Raising a lower bound with batches of operators: the valence electrons of the As⁻ ion

The As⁻ ion. We keep 6 electrons in 6 localized ROHF/def2-SVP orbitals of the triplet, and freeze the other 28. Filled in the mean field: 1 = s(As), 2 = px(As). Half filled: 3 = py(As), 4 = pz(As). Empty: 5 = outer px(As), 6 = outer s(As). Outer orbitals lie beyond the valence shells.

Let a_p and b_p remove an up and a down electron from orbital p, and E_pq = a_p†a_q + b_p†b_q. Then H = Σ h_pq E_pq + ½ Σ (pq|rs) (E_pq E_rs − δ_qr E_ps) is defined by these rounded integrals, with h_pq = h_qp and (pq|rs) = (qp|rs) = (rs|pq). Any others are set to zero. That can drop small repulsion integrals, apart from their mean field, which we add to h. With that and the rounding, this H is only a model of the active space. Energies are in millihartree.
h11 = −2187, h22 = −1671, h33 = −1684, h44 = −1684, h55 = −1077, h66 = −1169, h16 = 288, h25 = 342
(11|11) = 430, (11|22) = 375, (11|33) = 378, (11|44) = 378, (11|55) = 374, (11|66) = 333, (22|22) = 367, (22|33) = 327, (22|44) = 327, (22|55) = 354, (22|66) = 307, (33|33) = 372, (33|44) = 329, (33|55) = 322, (33|66) = 303, (44|44) = 372, (44|55) = 322, (44|66) = 303, (55|55) = 358, (55|66) = 305, (66|66) = 285
(12|12) = 80, (13|13) = 81, (14|14) = 81, (15|15) = 37, (16|16) = 43, (23|23) = 21, (24|24) = 21, (25|25) = 60, (26|26) = 31, (34|34) = 21, (35|35) = 9, (36|36) = 18, (45|45) = 9, (46|46) = 18, (56|56) = 42
(11|16) = −77, (11|25) = −94, (22|16) = −39, (22|25) = −69, (33|16) = −57, (33|25) = −64, (44|16) = −57, (44|25) = −64, (55|16) = −52, (55|25) = −77, (66|16) = −40, (66|25) = −45
(12|15) = −39, (12|26) = 28, (12|56) = 50, (13|36) = −9, (14|46) = −9, (15|26) = 5, (15|56) = −17, (16|25) = 39, (23|35) = −4, (24|45) = −4, (26|56) = 26

E₀ is the lowest energy of this finite-basis H for 6 electrons with total spin 1. ⟨H⟩ is linear in the moments γ_pq = ⟨E_pq⟩ and Γ(pq|rs) = ⟨E_pq E_rs⟩ − δ_qr γ_ps, the spin-free one- and two-electron reduced density matrices (RDMs). As H is real, we can take the state to be real, with γ_pq = γ_qp and Γ(pq|rs) = Γ(rs|pq) = Γ(qp|sr). Minimizing ⟨H⟩ over all values of the moments that meet a chosen set of necessary conditions is a semidefinite program, and gives a lower bound (the variational 2-RDM method, or bootstrap).

Our operators are the excitations E_pq, the triplet excitations M_pq = √6 b_p†a_q, the singlet pairs S_pq = b_q a_p + b_p a_q, the triplet pairs T_pq = √6 a_q a_p, the hole pairs S† and T†, and c_p = √2 a_p and c†. The square roots only clear fractions. Averaging a state over all directions of its spin leaves γ and Γ unchanged, so we always do so, for trial states too. Then γ and Γ determine the averages of our operators' products.

The N-representability conditions that we impose are:
- Sum rules, two for the number of electrons and one for the total spin: Σ γ_pp = 6, Σ_r Γ(pq|rr) = 5γ_pq and Σ Γ(pq|qp) = −10.
- Box bounds: 0 ≤ γ_pp ≤ 2, 0 ≤ Γ(pp|qq) ≤ 4, and any other γ is within ±1 and Γ within ±2.
- ⟨A†A⟩ ≥ 0 for each single operator A above.
- The square O†O has ⟨O†O⟩ ≥ 0 for every real combination O of the operators in a chosen basis, so that their moment matrix ⟨A†B⟩ is positive semidefinite. It has a block for each type of operator, and the constant 1 counts as type E. Complete blocks give the P (S, T), Q (S†, T†) and G (E, M) conditions.

This H is small enough to diagonalize, so we do that first. To make a trial state, we take the main kets of the exact lowest state, and optimize and round their amplitudes. This trial state, which we don't normalize, gives an upper bound. In its kets, pq creates the singlet pair a_p†b_q† + a_q†b_p†, pp creates a_p†b_p†, and a lone p creates a_p†.
ψ = 100|11 22 3 4⟩ − 4|11 55 3 4⟩ − 4|11 66 3 4⟩ − 3|22 66 3 4⟩ − 2|16 25 3 4⟩ − 2|22 55 3 4⟩ + |12 56 3 4⟩ − |22 36 1 4⟩
Its energy is U ≈ −6032.598, and its correlation energy, counted from its first ket, is 9.6. The orbitals hold 1.99, 1.99, 1.00, 1.00, 0.01 and 0.01 electrons. By the gap we mean U minus the lower bound, and by a gain or loss a rise or fall of the lower bound. We also solve with complete blocks beforehand, and use that bound and E₀ to judge our progress and decide when to stop.

We start from 36 operators, and add 14 by a quick search that, after each solve, takes the candidate with the highest estimated gain per operator. That gives this basis:
Complete blocks: S†, T†
Block E: E16, E26, E52, E56
Block S: S15, S16, S22, S25, S26, S55, S56, S66
Block T: T16, T25
The bound is then −6066.4.

For a large molecule, one solve for each operator is too slow, so here we add batches of up to 5. A candidate is an operator or small group that would give its block a negative eigenvalue at the minimizer, and its square is that of the lowest eigenvector. In each round we shortlist up to 80 candidates, by cheap estimates that use ψ. Choices are made before rounding, and ties or very near ties are broken arbitrarily. Gains, losses and computed bounds follow from the rounded gaps, so a very small gain or loss shows as zero. Moments, matrix entries, weights and other diagnostics are each rounded from unrounded values, so they can disagree in the last digits, or show as zero when small. Numbers are computed in floating point unless they are called proved. Proved bounds are rounded outwards, and the windows between them come from the printed numbers, as do percentages. By the minimizer we mean the optimal moments, taken near their analytic centre if they aren't unique.

If a square averages to −v at the minimizer, forcing it up to zero should raise the bound by about kv²/2, where k is its stiffness. A new operator often gains more than that, since it allows other squares too. One extra solve gives the stiffness of every square: 1/k = gᵀ(∇²Φ)⁻¹g, where g is the gradient of that average with respect to the independent moments, and Φ = −μ Σ log det is the interior-point solver's barrier, summed over the blocks and scalar inequalities, at the central path's point with μ = gap/200.

Candidates can overlap, if they push the minimizer the same way. With C_ij = g_iᵀ(∇²Φ)⁻¹g_j, the overlap of two is C_ij/√(C_ii C_jj), and a batch's joint estimate is the maximum of w·v − wᵀCw/2 over weights w ≥ 0. We fill batches in several ways: by violation per operator, by estimate per operator, by whatever adds most to the joint estimate per operator, and by estimate within each of the two most promising blocks, if that gives a full batch that is new. To offset the factors √6, we divide the violations in blocks M, T and T† by 3 before comparing them. We then solve again for each batch and keep the best. The gains of single candidates and pairs are shown only for comparison, and the pairs are mostly those with the lowest and highest overlaps.

The dual solution is a certificate: it writes ⟨H⟩ as the bound plus nonnegative terms, such as weighted squares. A term's slack is its value in ψ, so the slacks add up to the gap and show where the bound, or ψ, falls short. In a tight certificate, an operator's square can therefore have a large weight only if the operator nearly annihilates ψ. A certificate's split into squares isn't unique, so squares that we quote in different places can come from different splits.

Round 1. The gap is 33.8.
The candidates in any of the batches:
add | lowest eigenvector of the enlarged matrix | eigenvalue −v | eigenvector's square in ψ | k | kv²/2 | gain
E11 | E16 + 0.2 E52 − 0.021 E11 | −0.0017 | 0.062 | 23000 | <0.1 | 0.1
E15, E65 | 0.7 E65 − 0.7 E15 + … | −0.40 | 0.004 | 110 | 8.8 | 8.4
E21 | 0.8 E26 + 0.4 E21 + 0.4 E56 | −0.17 | 0.003 | 300 | 4.3 | 5.2
E25 | 0.7 E16 − 0.7 E25 + 0.1 E52 | −0.14 | 0.025 | 150 | 1.5 | 1.5
E55 | 0.7 E55 + 0.7 E16 + 0.07 E52 | −0.38 | 0.009 | 120 | 8.7 | 7.3
M16, M25 | 0.8 M25 − 0.6 M16 | −0.13 | 0.005 | 150 | 1.3 | 2.0
T15, T56 | 0.7 T15 − 0.7 T56 | −0.80 | 0.009 | 28 | 9.0 | 8.0
Some pairs of them:
one | other | overlap | gain from both
E11 | T15, T56 | −0.35 | 8.1
E15, E65 | E55 | 0.98 | 8.8
E55 | T15, T56 | 0.98 | 8.4
The batches:
filled by | candidates | sum of estimates | joint estimate | gain
most violated | E55; E15, E65; E21; E25 | 23.3 | 14 | 12.5
highest estimates | E55; E15, E65; T15, T56 | 26.5 | 9.2 | 9.0
best joint estimate | E55; E21; E11; M16, M25 | 14.3 | 18 | 12.4
We keep E15, E21, E25, E55 and E65. The new certificate has E55 in the square of E16 − 0.44 E25 − 0.13 E55 + 0.13 E52, with weight 114, and its cross terms with E55 supply −30 of the coefficient −104 of Γ(16|55) in ⟨H⟩.

Round 2. The gap is 21.27.
Terms with most slack, taking at most one from each block: the square of S11† + 0.47 S22† + 0.42 S33† + 0.42 S44† + … with weight 66 has 5; the square of E16 + 0.17 E52 + 0.08 E25 − 0.07 E55 with weight 175 has 5.
The candidates in any of the batches:
add | eigenvector | −v | in ψ | k | kv²/2 | gain
1 | 0.8 E16 + 0.5 E25 + 0.2 E52 − 0.1 + … | −0.020 | 0.051 | 2700 | 0.54 | 1.35
E11 | 0.8 E16 + 0.5 E25 + 0.2 E52 − 0.08 E11 + … | −0.024 | 0.057 | 2000 | 0.58 | 1.45
E22 | 0.8 E16 + 0.5 E25 + 0.2 E52 − 0.08 E22 + … | −0.024 | 0.057 | 3000 | 0.86 | 1.74
E51 | 0.7 E26 + 0.5 E56 − 0.5 E15 − 0.1 E51 + … | −0.027 | 0.025 | 2300 | 0.84 | 1.25
E61 | 0.9 E25 + 0.4 E16 + 0.2 E61 + 0.1 E52 + … | −0.052 | 0.033 | 3200 | 4.3 | 4.26
E62 | 0.7 E26 − 0.6 E15 + 0.3 E56 + 0.1 E62 + … | −0.017 | 0.014 | 2400 | 0.35 | 0.53
S11 | 0.8 S55 + 0.5 S66 − 0.3 S16 + 0.1 S11 + … | −0.049 | 0.045 | 1000 | 1.2 | 2.38
S33 | 0.8 S66 + 0.6 S33 + 0.09 S55 + 0.07 S22 + … | −0.18 | 0.007 | 11 | 0.18 | 0.51
S33, S44 | 0.8 S66 + 0.4 S33 + 0.4 S44 + 0.08 S55 + … | −0.29 | 0.005 | 20 | 0.84 | 1.28
S44 | 0.8 S66 + 0.6 S44 + 0.09 S55 + 0.07 S22 + … | −0.18 | 0.007 | 11 | 0.18 | 0.51
Some pairs of them:
one | other | overlap | gain from both
1 | E11 | 0.99 | 1.65
1 | E22 | 0.89 | 1.81
E22 | S11 | 0.12 | 3.92
S33 | S44 | −0.40 | 1.28
The batches:
filled by | candidates | sum of estimates | joint estimate | gain
most violated | S33; S44; E61; S11; E51 | 6.70 | 5.2 | 7.83
highest estimates | E61; S11; E22; E51; E11 | 7.78 | 5.6 | 7.81
best joint estimate | E61; E22; S33, S44; E62 | 6.35 | 6.4 | 7.37
block E only | E61; E22; E51; E11; 1 | 7.12 | 5.5 | 6.75
We keep E51, E61, S11, S33 and S44.

Round 3. The gap is 13.44.
Terms with most slack: the square of S55 + 0.44 S66 − 0.43 S25 − 0.34 S16 + … with weight 57 has 2.6; the square of E16 + 0.4 E25 + 0.17 E52 + 0.09 E61 + … with weight 105 has 2.5; the square of S14† − 0.06 S46† with weight 139 has 0.8.
The candidates in any of the batches:
add | eigenvector | −v | in ψ | k | kv²/2 | gain
1 | 0.9 E16 + 0.4 E25 + 0.2 E52 − 0.07 + … | −0.0055 | 0.024 | 10000 | 0.15 | 0.40
E11 | 0.9 E16 + 0.4 E25 + 0.2 E52 − 0.04 E11 + … | −0.0059 | 0.025 | 9200 | 0.16 | 0.43
E12 | 0.7 E12 + 0.6 E65 + 0.3 E26 + 0.2 E56 + … | −0.022 | 0.0028 | 1700 | 0.41 | 1.45
E22 | 0.9 E16 + 0.3 E25 + 0.2 E52 − 0.08 E22 + … | −0.016 | 0.044 | 3000 | 0.38 | 1.03
E62 | 0.8 E26 − 0.4 E15 + 0.3 E56 + 0.06 E62 + … | −0.0048 | 0.0041 | 9500 | 0.11 | 0.21
M11, M66 | 0.7 M11 + 0.7 M66 | −0.051 | 0.0018 | 670 | 0.87 | 1.35
S12 | 0.9 S56 − 0.4 S15 + 0.2 S26 + 0.09 S12 | −0.010 | 0.0063 | 3200 | 0.16 | 0.25
T15, T26 | 0.7 T26 + 0.7 T15 | −0.052 | 0.0006 | 960 | 1.3 | 3.43
Some pairs of them:
one | other | overlap | gain from both
1 | E11 | 0.99 | 0.48
E11 | E22 | 0.81 | 1.43
E12 | S12 | −0.20 | 1.65
E62 | T15, T26 | −0.41 | 3.77
The batches:
filled by | candidates | sum of estimates | joint estimate | gain
most violated | E12; E22; S12; T15, T26 | 2.25 | 1.9 | 4.89
highest estimates | T15, T26; M11, M66; E12 | 2.58 | 2.1 | 4.32
best joint estimate | T15, T26; E62; S12; 1 | 1.72 | 3.4 | 4.92
block E only | E12; E22; E11; 1; E62 | 1.21 | 1.5 | 3.78
We keep the constant, E62, S12, T15 and T26. To see why E26 and E62 go together, note that E26|11 66 3 4⟩ = E62|11 22 3 4⟩. These kets have amplitudes −4 and 100 in ψ, so they cancel in E26 + 0.04 E62. Its square averages to 0.00020 in ψ, against 0.0034 for E26 alone. The new certificate has E62 in the square of E26 − 0.56 E15 + 0.23 E65 + 0.05 E62 + …, with weight 92, and its cross terms with E62 supply 9.0 of the coefficient 31 of Γ(26|26) in ⟨H⟩.

Round 4. The gap is 8.52.
Terms with most slack: the square of E16 + 0.86 E25 + 0.15 E52 + 0.09 E55 + … with weight 129 has 1.2; the square of S55 + 0.55 S66 − 0.48 S25 − 0.28 S16 + … with weight 36 has 1.1; the square of S14† − 0.07 S46† with weight 123 has 0.9.
The candidates in any of the batches:
add | eigenvector | −v | in ψ | k | kv²/2 | gain
E12 | 0.8 E12 + 0.5 E26 + 0.4 E56 − 0.2 E15 + … | −0.018 | 0.014 | 3300 | 0.53 | 0.87
E22 | 0.9 E16 + 0.3 E25 − 0.2 E22 + 0.3 + … | −0.016 | 0.043 | 1100 | 0.14 | 0.46
E33 | 0.8 E16 + 0.5 E25 + 0.1 E33 − 0.2 + … | −0.0041 | 0.0094 | 21 | <0.01 | 0.00
E44 | 0.8 E16 + 0.5 E25 + 0.1 E44 − 0.2 + … | −0.0041 | 0.0094 | 21 | <0.01 | 0.00
E66 | 0.7 E16 + 0.7 E25 + 0.2 E55 − 0.1 E66 + … | −0.00041 | 0.0051 | 30000 | <0.01 | 0.02
M11, M66 | 0.7 M11 + 0.7 M66 | −0.034 | 0.0018 | 1200 | 0.69 | 0.95
M16, M22, M33 | M16 + 0.09 M33 − 0.09 M22 | −0.025 | 0.024 | 1100 | 0.34 | 0.33
S13, S36 | S36 − 0.06 S13 | −0.0054 | 0.0057 | 10000 | 0.15 | 0.18
T12 | 0.9 T26 + 0.5 T15 + 0.06 T12 | −0.012 | 0.020 | 1500 | 0.11 | 0.36
Some pairs of them:
one | other | overlap | gain from both
E12 | E22 | 0.41 | 1.01
E22 | T12 | 0.59 | 0.63
E33 | E44 | −1.00 | 0.48
The batches:
filled by | candidates | sum of estimates | joint estimate | gain
most violated | E12; E22; M11, M66; E33 | 1.36 | 0.94 | 1.65
highest estimates | E12; M11, M66; E22; T12 | 1.47 | 0.94 | 1.69
best joint estimate | E12; M11, M66; S13, S36 | 1.37 | 1.1 | 1.64
block M only | M11, M66; M16, M22, M33 | 1.03 | 0.80 | 1.00
block E only | E12; E22; E66; E33; E44 | 0.67 | 0.55 | 1.02
We keep E12, E22, M11, M66 and T12. The new certificate has E22 in the square of E16 + 0.57 E25 + 0.11 E52 − 0.021 E22 + …, with weight 194.

Round 5. The gap is 6.83.
Slack in each block or other part of the certificate, leaving out any that rounds to zero: single operators 1.0, E 1.0, M 0.1, S 1.0, S† 3.2, T 0.2, T† 0.3.
The candidates in any of the batches:
add | eigenvector | −v | in ψ | k | kv²/2 | gain
M12, M65 | 0.7 M65 + 0.7 M12 | −0.012 | 0.0044 | 1800 | 0.13 | 0.14
M25, M52 | M25 + 0.2 M11 + 0.1 M66 − 0.05 M52 | −0.0042 | 0.0016 | 1400 | 0.01 | 0.02
M55 | 0.7 M55 + 0.5 M66 + 0.4 M11 | −0.0041 | 0.0043 | 3100 | 0.03 | 0.10
S14, S46 | S46 − 0.07 S14 | −0.0059 | 0.0074 | 6800 | 0.12 | 0.16
S23, S35 | S35 − 0.1 S23 | −0.0077 | 0.013 | 2400 | 0.07 | 0.13
S24, S45 | S45 − 0.1 S24 | −0.0077 | 0.013 | 2400 | 0.07 | 0.13
Some pairs of them:
one | other | overlap | gain from both
M12, M65 | M25, M52 | −0.11 | 0.18
M25, M52 | S14, S46 | 0.04 | 0.17
S14, S46 | S23, S35 | −0.17 | 0.34
S14, S46 | S24, S45 | 0.10 | 0.25
The batches:
filled by | candidates | sum of estimates | joint estimate | gain
most violated | S23, S35; S24, S45; M55 | 0.17 | 0.19 | 0.40
highest estimates | M12, M65; S14, S46; M55 | 0.28 | 0.28 | 0.33
best joint estimate | M12, M65; S14, S46; M55 | 0.28 | 0.28 | 0.33
block M only | M12, M65; M55; M25, M52 | 0.17 | 0.19 | 0.28
We keep M55, S23, S24, S35 and S45.

Round 6. The gap is 6.43.
The candidates in any of the batches:
add | eigenvector | −v | in ψ | k | kv²/2 | gain
M15, M21, M26 | 0.8 M26 − 0.6 M15 − 0.08 M21 | −0.010 | 0.0015 | 1700 | 0.09 | 0.13
M22 | 0.6 M55 + 0.6 M66 + 0.5 M11 + 0.021 M22 | −0.00052 | 0.0033 | 80000 | 0.01 | 0.04
M56, M65 | 0.8 M65 + 0.6 M56 | −0.0075 | 0.0031 | 2300 | 0.06 | 0.14
S13, S36 | S36 − 0.08 S13 | −0.0068 | 0.0069 | 5700 | 0.13 | 0.17
S14, S46 | S46 − 0.08 S14 | −0.0068 | 0.0081 | 5700 | 0.13 | 0.17
T56 | 0.8 T15 + 0.6 T26 − 0.2 T56 + … | −0.00044 | 0.0019 | 28000 | <0.01 | 0.02
Some pairs of them:
one | other | overlap | gain from both
M15, M21, M26 | M22 | 0.18 | 0.15
M15, M21, M26 | T56 | −0.23 | 0.17
M22 | M56, M65 | 0.13 | 0.17
M56, M65 | S13, S36 | 0.01 | 0.30
The batches:
filled by | candidates | sum of estimates | joint estimate | gain
most violated | S13, S36; S14, S46; M22 | 0.27 | 0.25 | 0.37
highest estimates | S13, S36; S14, S46; M22 | 0.27 | 0.25 | 0.37
best joint estimate | S13, S36; S14, S46; T56 | 0.26 | 0.25 | 0.38
block M only | M56, M65; M15, M21, M26 | 0.15 | 0.15 | 0.31
We keep S13, S14, S36, S46 and T56.

With 30 operators added, the bound is −6038.65 and the gap is 6.05. We stop here, because none of the batches that we try next would close even a twentieth of the gap.

To judge what completing one block would gain, we can add up kv²/2 over the negative eigenvectors that it would have at the last minimizer:
block | lowest eigenvalue | Σ kv²/2 | gain
E | −0.00070 | <0.01 | 0.01
M | −0.024 | 0.85 | 1.29
S | 0 | 0 | 0.00
T | 0 | 0 | 0.00
Completing every block, which gives all of P, Q and G, would leave a gap of 4.44. Adding the T1 and T2 conditions as well, ⟨O†O + OO†⟩ ≥ 0 for every cubic O, would leave 0.902.

The sum-of-squares certificate for the conditions that we chose, rounded to rational numbers and verified in exact arithmetic, proves E₀ ≥ −6038.65. These are some of its main squares:
weight | operator | slack
190 | E16 + 0.55 E25 + 0.11 E52 + 0.06 E61 + … | 0.7
96 | S11† + 0.21 S33† + 0.21 S44† + 0.18 S22† + … | 0.1
83 | S55 + 0.24 S66 − 0.13 S25 + 0.09 S22 + … | 0.6
68 | T15 + 0.73 T26 − 0.12 T56 + … | 0.2
67 | S56 + 0.31 S26 − 0.31 S15 + 0.08 S12 | 0.3
43 | S66 − 0.16 S25 + 0.07 S33 + 0.07 S44 + … | 0.05
Note that E16|16 25 3 4⟩ = 2 E52|11 22 3 4⟩ and E16|12 56 3 4⟩ = −E52|11 22 3 4⟩. In ψ, |16 25 3 4⟩, |12 56 3 4⟩ and |11 22 3 4⟩ have amplitudes −2, 1 and 100, so they cancel in E16 + 0.05 E52. Its square averages to 0.0019 in ψ, against 0.0068 for E16 alone.
Since S11† puts an electron into the nearly full s(As), it nearly annihilates ψ, and its square averages to only 0.0052 there.
Note that S55|11 55 3 4⟩ = S22|11 22 3 4⟩. These kets have amplitudes −4 and 100 in ψ, so they cancel in S55 + 0.04 S22. Its square averages to 0.0016 in ψ, against 0.0079 for S55 alone.

With the trial state, we have proved −6038.65 ≤ E₀ ≤ −6032.59, a window of 6.06, or 63% of ψ's correlation energy. Our earlier diagonalization gave E₀ ≈ −6033.11, so the lower bound is off by 5.54 and the upper by 0.52.